Free energy of a sixteen-vertex model on the square lattice

Each edge of the infinite square lattice is empty (0) or carries a bond (1). A vertex has Boltzmann weight 3 with no bond or three bonds; 2 with one bond or two bonds at a right angle; 1 with two bonds in line; and is otherwise forbidden. Bound κ = lim Z^(1/N), where Z sums these weights on a rectangle of N vertices, with the outgoing edges free. The free energy per vertex is −kT ln κ.

Bounds are rounded outwards (lower ones down, upper ones up), and the gaps between them come from the printed numbers.

Let λₙ and μₙ be the growth factors of Z per row on an open strip and on a cylinder, with rows of n vertices. Building Z column by column instead uses a matrix S that is symmetric, because the weights are mirror symmetric. Rayleigh's principle for S, with half of a strip as trial vector, gives κ^(n−m) ≥ λₙ/λₘ for even m < n, and tr Sⁿ gives κⁿ ≤ μₙ for even n (Calkin–Wilf).

Each growth factor is the top eigenvalue of a transfer matrix T, in which a row stands for the n edges that lead to the next. Rows equivalent under spatial symmetry form one class. Entry (i, j) sums the weights of all rows of class j that can follow one of class i. Rows that are forbidden, or that nothing can follow, are left out.

With no vertices a row is one free edge, so λ₀ = 2.
Strip of 1, on 0, 1: T = [8 9; 9 7], so λ₁ = (15 + 5√13)/2 ≈ 16.514.
Strip of 2, on 00, 01, 11: T = [34 70 41; 35 70 31; 41 62 25] has the characteristic factor x³ − 129x² − 1073x + 6828, so λ₂ ≈ 136.49.
Cylinder of 2, joined both ways round, on 00, 01, 11: T = [18 34 21; 17 36 14; 21 28 19] has the characteristic factor x³ − 73x² + 263x + 1610, so μ₂ ≈ 68.840.
Strip of 3, on 000, 001, 010, 011, 101, 111: T = [144 298 137 318 153 187; 149 276 159 308 127 141; 137 318 115 262 187 136; 159 308 131 237 141 112; 153 254 187 282 105 107; 187 282 136 224 107 88] maps (19, 18, 18, 17, 17, 16) to (21565, 20312, 20206, 19141, 19136, 18112), so 20206/18 ≤ λ₃ ≤ 21565/19. Numerically, λ₃ ≈ 1128.1.
Cylinder of 3, on 000, 001, 011, 111: T = [76 219 231 95; 73 215 223 68; 77 223 187 59; 95 204 177 28] maps (18, 17, 16, 15) to (10212, 9557, 9054, 8430), so 8430/15 ≤ μ₃ ≤ 10212/18. Numerically, μ₃ ≈ 564.23.
Strip of 4, on 0000, 0001, 0010, 0011, 0101, 0110, 0111, 1001, 1011, 1111: T = [610 1262 1166 1354 1198 617 1450 653 1390 853; 631 1174 1276 1210 1192 725 1400 539 1106 643; 583 1276 1106 1280 1228 509 1129 695 1427 618; 677 1210 1280 1282 1121 532 1054 529 1085 510; 599 1192 1228 1121 1270 597 1069 577 1117 470; 617 1450 1018 1064 1194 421 892 853 1236 505; 725 1400 1129 1054 1069 446 867 643 980 391; 653 1078 1390 1058 1154 853 1286 445 878 485; 695 1106 1427 1085 1117 618 980 439 851 386; 853 1286 1236 1020 940 505 782 485 772 313] maps (19, 18, 18, 17, 17, 17, 16, 17, 16, 15) to (178503, 168152, 167223, 158445, 157572, 157814, 149318, 158400, 149288, 141312), so 157572/17 ≤ λ₄ ≤ 141312/15. Numerically, λ₄ ≈ 9323.5.
Cylinder of 4, on 0000, 0001, 0011, 0101, 0111, 1111: T = [322 1236 1316 586 1404 433; 309 1210 1242 597 1273 312; 329 1242 1176 580 1058 257; 293 1194 1160 640 1098 232; 351 1273 1058 549 932 185; 433 1248 1028 464 740 199] maps (19, 18, 17, 17, 16, 15) to (89659, 83962, 79242, 78707, 74589, 70880), so 78707/17 ≤ μ₄ ≤ 70880/15. Numerically, μ₄ ≈ 4666.1.

Each eigenvalue lies between a Rayleigh quotient and the largest ratio (Tv)ᵢ/vᵢ of a positive vector (Collatz–Wielandt), and what follows uses those enclosures unrounded, or the exact values. The table takes the best m, and gives the least gap so far in ln κ over the estimated entropy, Δ ≈ 1.28 per vertex.
n | m | κ ≥ | κ ≤ | gap/Δ | time
1 | 0 | 8.2569 | – | – | <0.01 s
2 | 0 | 8.2611 | 8.2970 | 0.34% | <0.01 s
3 | 2 | 8.2647 | – | 0.30% | <0.01 s
4 | 2 | 8.26479 | 8.26493 | 0.0013% | <0.01 s
5 | 4 | 8.26481 | – | 0.0011% | <0.01 s
6 | 4 | 8.26481991 | 8.26482055 | 6.0×10⁻⁶% | <0.01 s
7 | 6 | 8.26482007 | – | 4.5×10⁻⁶% | <0.01 s
8 | 6 | 8.2648200752 | 8.2648200787 | 3.3×10⁻⁸% | <0.01 s

Parity matters here: λ₂/λ₁ = 8.26545 exceeds κ and μ₃^(1/3) = 8.2633 is below κ. The trial vector may also weight the states 0, 1 along each side of the strip: (15, 14) lifts √(λ₂/λ₀) from 8.26119 to 8.26471, and (15, 14) lifts √(λ₄/λ₂) from 8.26479639 to 8.26481942.

Altogether 2.11200796155 ≤ ln κ ≤ 2.11200796198. With all weights raised to the powers 1 ∓ 0.00005, μ₈ gives κ ≤ 8.2644767389 and κ ≤ 8.2651634346. As ln κ is convex in that power, chords to κ ≥ 8.2648200752 bound its slope, the mean log weight per vertex: 0.830855 ≤ ⟨ln w⟩ ≤ 0.830877. So the entropy has 1.281130 ≤ ln κ − ⟨ln w⟩ ≤ 1.281153.